Covering a molecule with small reduced density matrices: 10 electrons in 8 orbitals of the singlet N[Si]N with the three bonds at N3 each 40° out of plane

The singlet H₄N₂Si (SMILES N[Si]N, with its heavy atoms numbered from the left), with the three bonds at N3 each 40° out of plane. Bond lengths in Å: N1–Si, Si–N3 1.72; N3–H7 1.01. We keep 10 electrons in 8 localized RHF/def2-SVP orbitals, and freeze the other 22. Filled in the mean field: 1 = σ(N3–H7), 2 = σ(Si–N3), 3 = p(N1), 4 = sp(N3), 5 = sp(Si). Empty: 6 = p(Si), 7 = σ*(N1–Si–N3), 8 = σ*(N3–H7).

H = Σ h_pq E_pq + ½ Σ (pq|rs)(E_pq E_rs − δ_qr E_ps), where E_pq = a_p†a_q + b_p†b_q, and a and b annihilate up and down electrons. Our bounds are for this finite model, defined by these rounded integrals, with h_pq = h_qp, (pq|rs) = (qp|rs) = (rs|pq) and all others zero. Repulsion integrals under 15 were replaced by their mean field. All energies are in millihartree.
h11 = −4365, h22 = −4416, h33 = −2703, h44 = −4036, h55 = −2787, h66 = −2724, h77 = −2876, h88 = −3294, h12 = −271, h13 = −2, h14 = −169, h15 = −42, h16 = 127, h17 = 36, h18 = −461, h23 = 12, h24 = −116, h25 = −108, h27 = −330, h28 = 9, h34 = 21, h35 = −4, h36 = −73, h45 = 24, h46 = −151, h47 = 20, h48 = −36, h56 = −53, h57 = 213, h58 = −15, h67 = 23, h68 = 99, h78 = 37
(11|11) = 740, (11|22) = 509, (11|33) = 187, (11|44) = 505, (11|55) = 241, (11|66) = 270, (11|77) = 320, (11|88) = 664, (22|22) = 705, (22|33) = 236, (22|44) = 520, (22|55) = 282, (22|66) = 315, (22|77) = 428, (22|88) = 482, (33|33) = 571, (33|44) = 191, (33|55) = 237, (33|66) = 308, (33|77) = 361, (33|88) = 183, (44|44) = 700, (44|55) = 212, (44|66) = 257, (44|77) = 328, (44|88) = 498, (55|55) = 444, (55|66) = 351, (55|77) = 311, (55|88) = 231, (66|66) = 360, (66|77) = 344, (66|88) = 259, (77|77) = 431, (77|88) = 309, (88|88) = 659
(12|12) = 34, (14|14) = 36, (18|18) = 162, (24|24) = 40, (27|27) = 64, (28|28) = 26, (36|36) = 51, (37|37) = 15, (46|46) = 24, (47|47) = 15, (48|48) = 38, (56|56) = 66, (57|57) = 24, (67|67) = 32
(11|12) = 29, (11|14) = 30, (11|16) = −47, (11|18) = 25, (11|24) = −21, (11|27) = 80, (11|28) = 22, (11|36) = 21, (11|46) = 35, (11|47) = −17, (11|48) = 48, (11|56) = 26, (11|57) = −21, (11|67) = −21, (22|12) = 37, (22|16) = −17, (22|18) = 113, (22|24) = 27, (22|25) = 16, (22|27) = 83, (22|36) = 24, (22|46) = 35, (22|47) = 17, (22|48) = −19, (22|57) = −39, (22|68) = −18, (33|27) = −27, (33|36) = −102, (33|46) = −15, (33|57) = −33, (44|14) = 34, (44|16) = −23, (44|17) = −18, (44|18) = 130, (44|24) = 24, (44|27) = 96, (44|28) = −35, (44|36) = 17, (44|46) = 89, (44|47) = −20, (44|57) = −25, (44|68) = −20, (44|78) = −32, (55|12) = 19, (55|27) = −25, (55|36) = 34, (55|46) = −23, (55|57) = 20, (55|58) = 15, (66|27) = −21, (66|46) = −18, (66|57) = −21, (77|18) = 51, (77|47) = 17, (77|57) = −36, (88|14) = 18, (88|16) = −41, (88|27) = 81, (88|36) = 19, (88|46) = 39, (88|48) = 37, (88|56) = 25, (88|57) = −19, (88|67) = −17
(12|28) = 22, (14|18) = 21, (14|48) = 28, (18|27) = 40, (18|28) = −17, (18|46) = 26, (18|68) = −19, (24|48) = −17, (27|46) = 25, (35|56) = 16, (56|67) = −27

We want to raise a lower bound on the energy E of the lowest singlet by treating small clusters of orbitals exactly. Which clusters should they be, and how much does it matter that they agree where they overlap? The variational 2-RDM (two-electron reduced density matrix) lower bound, or bootstrap, is a semidefinite program. Its unknowns are the one- and two-body moments (expectation values), and it minimizes ⟨H⟩ under conditions that the true state meets. The moments that it finds, the minimizer, need not be those of any state. They can be taken real, and averaged over spin rotations. We start with the sum rules ⟨N⟩ = 10, ⟨E_pq N⟩ = 10⟨E_pq⟩ and ⟨S²⟩ = 0, and with ⟨O†O⟩ ≥ 0 for every O that removes two electrons (the P condition), adds two (Q) or moves one (G). At each step we try several further conditions, and keep the cheapest that gains at least half as much as the best.

For orbital 1, say, n1 = E11, m1 = 2 − n1, S1 is its spin, and z1, s1 and d1 project on zero, single and double occupation. A configuration lists the number of electrons in each orbital. The upper bound comes from a trial state, here the lowest singlet eigenvector, at −21229.389. Its main configurations, with their weights rounded down, are 22222000 96.8%, 22220200 1.2%, 02222002 0.72%, 22022200 0.29%, 11222011 0.11%, 21212110 0.11%. Numbers are computed in floating point unless they are called proved. Proved bounds are rounded outwards. Unproved energies and gains can be off by 1 in their last digit, as we round them so that they add up. Working uses the printed numbers, an expectation value given without working uses the unrounded moments, and a 0 may be a small number rounded.

Step 1. P, Q and G give −21232.290, which leaves a gap of 2.901. We show a few of the moments, rounded, in units of 10⁻⁴. We mostly pick ones that differ a lot from the trial state's, or that a test below depends on.
moment | meaning | trial state | minimizer
m3n7 | holes in p(N1) times electrons in σ*(N1–Si–N3) | 4 | 86
m5n6 | holes in sp(Si) times electrons in p(Si) | 501 | 529
m5n8 | holes in sp(Si) times electrons in σ*(N3–H7) | 6 | 217
n6n8 | electrons in p(Si) times electrons in σ*(N3–H7) | 18 | 246
E53² | a pair from p(N1) to sp(Si) | 125 | 133
E72² | a pair from σ(Si–N3) to σ*(N1–Si–N3) | −649 | −876
E84² | a pair from sp(N3) to σ*(N3–H7) | −405 | −673
Against the trial state, the minimizer changes the terms of H that move no electrons by +4.71. Among the others, it saves most on moving a pair from σ(Si–N3) to σ*(N1–Si–N3) (−1.45), then a pair from sp(N3) to σ*(N3–H7) (−1.02), then a pair from σ(N3–H7) to σ*(N3–H7) (−0.75).
With K = n6 + n7 + n8 electrons excited, ⟨K(K − 1)⟩/⟨K⟩ would be 1 for double excitations alone. It is 1.02 in the trial state and 2.08 in the minimizer, whose excitations come in larger bunches.

Erdahl's T1 condition is ⟨O†O + OO†⟩ ≥ 0 for any sum O of products of three annihilators. The three-body terms cancel. T2 is like T1, but for products of a creator followed by two annihilators. The negative eigenvalues of the whole T1 matrix, over spin orbitals, add up to −548 in those units, with most weight on products of the orbitals 367 (10%), 128 (7%), 148 (6%) and 466 (5%). Those of T2 add up to −4356, led by 6†58 (2%), 8†18 (2%), 5†56 (2%) and 5†37 (2%).

To find the numbered tests, we scan thousands of simple inequalities at the minimizer, and pick a few that it breaks, favouring short ones with a large estimated gain.

(1) An odd number of electrons in p(N1), sp(Si), p(Si) and σ*(N1–Si–N3) leaves a net spin. With Y = m3 + m5 − n6 − n7 + 1 and T = S3 + S5 + S6 − S7, Y + 2Tz is odd, so its square is at least 1, and averaging over rotations gives 3Y² + 4T² ≥ 3.
⟨Y²⟩ = ⟨1 + 3 m3 + 3 m5 − n6 − n7 + 2 z3 + 2 z5 + 2 d6 + 2 d7 + 2 m3m5 − 2 m3n6 − 2 m3n7 − 2 m5n6 − 2 m5n7 + 2 n6n7⟩ = 10000 + 3(72) + 3(267) − 390 − 84 + 2(35) + 2(130) + 2(173) + 2(31) + 2(2) − 2(139) − 2(86) − 2(529) − 2(32) + 2(77) = 9867
⟨T²⟩ = ⟨¾ s3 + ¾ s5 + ¾ s6 + ¾ s7 + 2 S3·S5 + 2 S3·S6 − 2 S3·S7 + 2 S5·S6 − 2 S5·S7 − 2 S6·S7⟩ = ¾(2) + ¾(7) + ¾(43) + ¾(23) + 2(0) + 2(−2) − 2(0) + 2(−1) − 2(0) − 2(5) ≈ 40
⟨3Y² + 4T² − 3⟩ = 3(9867) + 4(40) − 30000 = −239, which is impossible. The trial state gives 80.

(2) This tests the amplitude for moving a pair from p(N1) to sp(Si) with the T2 operators u = E53a7 and v = E35a7, writing (u,v) for ⟨u†v + vu†⟩.
(u,u) = ⟨m3 − ½ m3m5 − ½ m3n7 + ½ m5n7 − 2 S3·S5⟩ = 72 − ½(2) − ½(86) + ½(32) − 2(0) = 44
(v,v) = ⟨m5 − ½ m3m5 + ½ m3n7 − ½ m5n7 − 2 S3·S5⟩ = 267 − ½(2) + ½(86) − ½(32) − 2(0) = 293
(u,v) = ⟨E53²⟩ = 133
For O = 2u − v, (O,O) = 4(44) + 293 − 4(133) = −63, which is impossible. The trial state gives 21.9.

We can ask that a few orbitals have a positive reduced density matrix, with only the electron numbers and spins that the other orbitals can complete. Its higher moments are new unknowns, shared with any other condition on those orbitals.
A condition's cost is its number of Lagrange multipliers: one for an equation or inequality, and r(r + 1)/2 for each spin block with r rows, which makes 6304 for P, Q and G. Its least eigenvalue is that of its matrix at the current minimizer, in the moments' units, with a row for each distinct product of operators. Its gain is the rise in the bound when we add it and solve again. A density matrix has a row for each allowed state. Higher moments are chosen to make the least eigenvalue as large as possible, even where kept conditions share them.
We rank the small sets of orbitals by an estimate of their gain, and try the leading ones and a few others. Once we have kept two sets of four orbitals, we rank only sets of three, and try a set of four only if a test points to it or it was a runner-up in the last step.
condition | cost | least eigenvalue | gain
density matrix of {1,6,7} | 105 | −0.01 | 0.000
density matrix of {1,7,8} | 105 | −1.3 | 0.228
density matrix of {3,5,7} | 105 | −1.1 | 0.194
density matrix of {3,6,7} | 105 | −1.5 | 0.349
density matrix of {1,2,4,8} | 902 | −0.36 | 0.892
density matrix of {1,2,7,8} | 902 | −0.52 | 0.528
density matrix of {3,5,6,7} | 902 | −0.61 | 0.767
We keep the density matrix of {1,2,4,8}, and the gap falls to 2.009.

T2′ extends T2 by letting each of its two squares add its own single annihilators, on any of the same orbitals, to O. Braces limit O to some orbitals. Doublet or quartet limits O to that spin. An independent density matrix keeps its higher moments to itself, which matters only if it has two or more orbitals in common with another. Three-positivity is ⟨O†O⟩ ≥ 0 for every O with terms of degree one and three, with the three-body moments as new unknowns.
How much of that density matrix was needed? Each of these follows from it, and is tried in its place.
condition | cost | least eigenvalue | gain | part of its gain
T1 on {1,2,4,8} | 220 | −7.2 | 0.236 | 26%
quartet T2 on {1,2,4,8} | 300 | −2.9 | 0.072 | 8%
density matrices of {1,2,4}, {1,2,8}, {1,4,8} and {2,4,8} | 420 | −0.28 | 0.082 | 9%
independent density matrices of {1,2,4}, {1,2,8}, {1,4,8} and {2,4,8} | 420 | – | 0.081 | 9%
T2′ on {1,2,4,8} | 2928 | −11 | 0.527 | 59%
T1 on {1,2,4,8} plus T2′ on {1,2,4,8} | 3148 | – | 0.527 | 59%
three-positivity on {1,2,4,8} | 5732 | −10 | 0.727 | 82%

Step 2.
moment | meaning | trial state | minimizer
m3n7 | holes in p(N1) times electrons in σ*(N1–Si–N3) | 4 | 68
m5n8 | holes in sp(Si) times electrons in σ*(N3–H7) | 6 | 229
n6n8 | electrons in p(Si) times electrons in σ*(N3–H7) | 18 | 215
E63² | a pair from p(N1) to p(Si) | −1092 | −1109
E72² | a pair from σ(Si–N3) to σ*(N1–Si–N3) | −649 | −796
⟨K(K − 1)⟩/⟨K⟩ is 1.92, against 1.02 in the trial state.

(3) This tests the amplitude for moving a pair from p(N1) to p(Si) with the T2′ operators u = m3a6, v = n7a6 and w = E63a3.
(u,u) = ⟨m3 + 2 z3⟩ = 69 + 2(34) = 137
(v,v) = ⟨n7 + 2 d7⟩ = 74 + 2(25) = 124
(w,w) = ⟨1 − m3 − ½ n6 + z3 + ½ m3n6⟩ = 10000 − 69 − ½(378) + 34 + ½(132) = 9842
(u,v) = ⟨m3n7⟩ = 68
(u,w) = ⟨E63²⟩ = −1109
(v,w) = 0
For O = 8u − 4v + w, (O,O) = 64(137) + 16(124) + 9842 − 64(68) + 16(−1109) − 8(0) = −1502, which is impossible. The trial state gives 1586.

condition | cost | least eigenvalue | gain if independent | gain
density matrix of {2,4,6} | 105 | 0.11 | 0.000 | 0.002
density matrix of {3,5,7} | 105 | −0.93 | – | 0.142
density matrix of {3,6,7} | 105 | −1.2 | – | 0.198
density matrix of {5,6,8} | 105 | −3.1 | – | 0.146
density matrix of {2,3,5,7} | 902 | −0.34 | – | 0.279
density matrix of {3,5,6,7} | 902 | −0.47 | – | 0.339
We keep the density matrix of {3,6,7}, and the gap falls to 1.811.

Step 3. The unit is now 10⁻⁵.
moment | meaning | trial state | minimizer
d7 | σ*(N1–Si–N3) doubly occupied | 149 | 225
m5n8 | holes in sp(Si) times electrons in σ*(N3–H7) | 57 | 1986
n6n8 | electrons in p(Si) times electrons in σ*(N3–H7) | 179 | 2139
S2·S7 | spin correlation of σ(Si–N3) and σ*(N1–Si–N3) | −180 | −177
E81² | a pair from σ(N3–H7) to σ*(N3–H7) | −17124 | −17607
⟨K(K − 1)⟩/⟨K⟩ is 1.82, against 1.02 in the trial state.

The negative eigenvalues of T1 add up to −3727, led by 567 (9%), 127 (8%), 466 (6%) and 158 (5%). Those of T2 add up to −27000, led by 5†46 (3%), 5†56 (3%), 6†18 (2%) and 8†27 (2%).

(4) The spin of σ(Si–N3) can couple to σ*(N1–Si–N3) only while that holds one electron, and S2·S7 is −¾ in a singlet and ¼ in a triplet. So S2·S7 ≥ −¾ s7.
⟨¾ s7 + S2·S7⟩ = ¾(217) + (−177) = −14.25, which is impossible. The trial state gives 6.7.

condition | cost | least eigenvalue | gain if independent | gain
density matrix of {2,7} | 15 | −2.3 | – | 0.011
density matrix of {1,6,8} | 105 | −12 | 0.139 | 0.144
density matrix of {2,5,7} | 105 | −4.3 | – | 0.068
density matrix of {3,6,8} | 105 | −2.9 | 0.010 | 0.014
density matrix of {5,6,8} | 105 | −23 | – | 0.141
density matrix of {1,5,6,8} | 902 | −13 | 0.259 | 0.263
density matrix of {2,5,6,7} | 902 | −3.4 | 0.337 | 0.353
density matrix of {3,5,6,7} | 902 | −1.4 | 0.141 | 0.141
We keep the density matrix of {2,5,6,7}, and the gap falls to 1.458.

Step 4. The unit is now 10⁻⁴.
moment | meaning | trial state | minimizer
m1n6 | holes in σ(N3–H7) times electrons in p(Si) | 18 | 126
m5n8 | holes in sp(Si) times electrons in σ*(N3–H7) | 6 | 135
n6n8 | electrons in p(Si) times electrons in σ*(N3–H7) | 18 | 185
E81² | a pair from σ(N3–H7) to σ*(N3–H7) | −1712 | −1756
E84² | a pair from sp(N3) to σ*(N3–H7) | −405 | −526
Against the trial state, the minimizer changes the terms of H that move no electrons by +3.29. Among the others, it saves most on moving a pair from σ(N3–H7) to σ*(N3–H7) (−0.71), then a pair from sp(N3) to σ*(N3–H7) (−0.46), then two electrons from σ(Si–N3) and sp(N3) to p(Si) and σ*(N1–Si–N3) (−0.45).
⟨K(K − 1)⟩/⟨K⟩ is 1.69, against 1.02 in the trial state.

condition | cost | least eigenvalue | gain if independent | gain
density matrix of {1,6,8} | 105 | −0.87 | 0.098 | 0.102
density matrix of {3,6,8} | 105 | −0.76 | 0.020 | 0.024
density matrix of {4,5,6} | 105 | −0.93 | 0.081 | 0.087
density matrix of {5,6,8} | 105 | −1.4 | 0.071 | 0.097
We keep the density matrix of {1,6,8}, and the gap falls to 1.356.

Step 5.
moment | meaning | trial state | minimizer
m5n8 | holes in sp(Si) times electrons in σ*(N3–H7) | 6 | 104
n6n8 | electrons in p(Si) times electrons in σ*(N3–H7) | 18 | 120
n7n8 | electrons in σ*(N1–Si–N3) times electrons in σ*(N3–H7) | 13 | 68
E81² | a pair from σ(N3–H7) to σ*(N3–H7) | −1712 | −1740
E84² | a pair from sp(N3) to σ*(N3–H7) | −405 | −529
⟨K(K − 1)⟩/⟨K⟩ is 1.50, against 1.02 in the trial state.

The negative eigenvalues of T1 add up to −281, led by 467 (11%), 567 (8%), 127 (8%) and 267 (6%). Those of T2 add up to −1905, led by 5†46 (4%), 8†27 (3%), 8†17 (3%) and 5†47 (3%).

condition | cost | least eigenvalue | gain if independent | gain
density matrix of {2,3,4} | 105 | 0.01 | 0.000 | 0.000
density matrix of {2,7,8} | 105 | −0.33 | 0.021 | 0.094
density matrix of {4,5,6} | 105 | −0.84 | 0.073 | 0.079
density matrix of {5,6,8} | 105 | −0.89 | 0.044 | 0.069
We keep the density matrix of {2,7,8}, and the gap falls to 1.262.

These five additions cost 2119. Leaving out each addition in turn would lose 0.463, 0.271, 0.315, 0.112 and 0.094. For comparison, P, Q and G would leave 1.315 with all of T1 at a cost of 15792, or 0.072 with all of T2′ at a cost of 164856.

For the conditions that we kept, the Lagrange multipliers write H as a constant plus terms with nonnegative expectation values (a sum-of-squares certificate, too long to print). Rounding them and the trial state, checking in exact arithmetic and rounding the result outwards proves −21230.652 ≤ E ≤ −21229.388.
Evaluating the certificate in the trial state shows where the remaining gap is, rounded so as to add up: 0.057 in P, 0.406 in Q, 0.417 in G, 0.116 in the density matrix of {1,2,4,8}, 0.028 in the density matrix of {3,6,7}, 0.075 in the density matrix of {2,5,6,7}, 0.132 in the density matrix of {1,6,8} and 0.031 in the density matrix of {2,7,8}.